Spectral gap of a quantum graph with twelve vertices and 15 wires

The wires are AB, AC, AI, BC, BD, CE, DF, DH, FH, GK of length 1; CG, DE, EG, FJ, HL of length 3. The Hamiltonian is −d²/dx², with ψ continuous and outgoing slopes that add up to zero at each vertex, so λ₁ = 0. Bound the gap λ₂. How far does it rise when two vertices are merged?

Bounds are rounded outwards (lower ones down, upper ones up). Percentages and ratios come from the printed bounds.

Cutting AI, FJ, GK or HL disconnects the graph, so rearrangement compares it only with an interval of the same length 25 (Nicaise): λ₂ ≥ π²/625 ≥ 0.0157.

From above, take ψ linear on each wire, with A = −2, B = −1, C = −3, D = 2, E = −3, F = 4, G = −6, H = 4, I = −2, J = 7, K = −6, L = 7.

wire | ℓ | ∫ψ′² | ∫ψ | ∫ψ²
AB | 1 | 1 | −3/2 | 7/3
AC | 1 | 1 | −5/2 | 19/3
AI | 1 | 0 | −2 | 4
BC | 1 | 4 | −2 | 13/3
BD | 1 | 9 | 1/2 | 1
CE | 1 | 0 | −3 | 9
CG | 3 | 3 | −27/2 | 63
DE | 3 | 25/3 | −3/2 | 7
DF | 1 | 4 | 3 | 28/3
DH | 1 | 4 | 3 | 28/3
EG | 3 | 3 | −27/2 | 63
FH | 1 | 0 | 4 | 16
FJ | 3 | 3 | 33/2 | 93
GK | 1 | 0 | −6 | 36
HL | 3 | 3 | 33/2 | 93
all | 25 | 130/3 | −2 | 1250/3

With its mean removed, λ₂ ≤ (130/3)/(1250/3 − (−2)²/25) = 1625/15619 ≤ 0.1041.

On all such functions, ∫ψ′² − 0.102∫ψ² has the diagonal (2.898, 2.898, 3.129, 3.129, 1.429, 2.163, 1.429, 2.163, 0.966, 0.2313, 0.966, 0.2313) and the off-diagonals −1.017 for ℓ = 1 and −0.3843 for ℓ = 3. Of its pivots 2.90, 2.54, 2.03, 2.57, 0.750, 1.67, 0.828, 0.031, −16.0, 0.217, 0.256, 0.0074, one is negative, so these functions' gap exceeds 0.102. The rest of a general ψ vanishes at the vertices, adds its energy without a cross term, and costs at least π²/9. By Cauchy–Schwarz, 1/λ₂ ≤ 1/0.102 + 9/π², so λ₂ ≥ 0.09332. Dividing the wires into equal elements, the same two arguments give:

length | nodes | lower | upper | width/upper | time
1 | 22 | 0.09685 | 0.09782 | 0.99% | 2 ms
1/2 | 47 | 0.09698 | 0.09723 | 0.26% | 3 ms
1/4 | 97 | 0.097018 | 0.097078 | 0.062% | 6 ms
1/8 | 197 | 0.097026 | 0.097041 | 0.015% | 20 ms

On a wire of length ℓ, a solution of energy k² is fixed by its end values, which allows an exact count. The number of levels below k² is Σ⌊kℓ/π⌋ plus the number of negative Gaussian pivots of the vertex matrix with diagonal Σ cot kℓ and off-diagonals −1/sin kℓ.

Here every kℓ is below π, so only the pivots count.

k | pivots, A to L | count
0.31149 | 9.32, 8.17, 6.54, 8.28, 2.41, 5.38, 2.64, 0.131, −38.3, 0.701, 0.821, 8.2×10⁻⁵ | 1
0.3115 | 9.32, 8.17, 6.54, 8.28, 2.41, 5.38, 2.64, 0.130, −38.4, 0.701, 0.821, −0.00011 | 2

The count alone gives 0.0970260 ≤ λ₂ ≤ 0.0970323, and its lower bound is 6.2 times the first one.

Merging is one constraint, so the new gap lies between λ₂ and λ₃. The same count gives λ₃ ≤ 0.2208, and is repeated for eight of the 66 pairs, starting where the trial ψ differs most.

merged | trial ψ at its vertices | new λ₂ ≥ | new λ₂ ≤ | change of midpoint
G with J | −6, 7 | 0.15658 | 0.15659 | +61%
F with K | 4, −6 | 0.17660 | 0.17661 | +82%
D with G | 2, −6 | 0.16336 | 0.16337 | +68%
H with I | 4, −2 | 0.12678 | 0.12679 | +31%
A with D | −2, 2 | 0.12451 | 0.12452 | +28%
E with G | −3, −6 | 0.10744 | 0.10745 | +11%
D with H | 2, 4 | 0.11168 | 0.11169 | +15%
F with H | 4, 4 | 0.097028 | 0.097029 | unresolved

Among these, the largest rise is 82%, for F with K.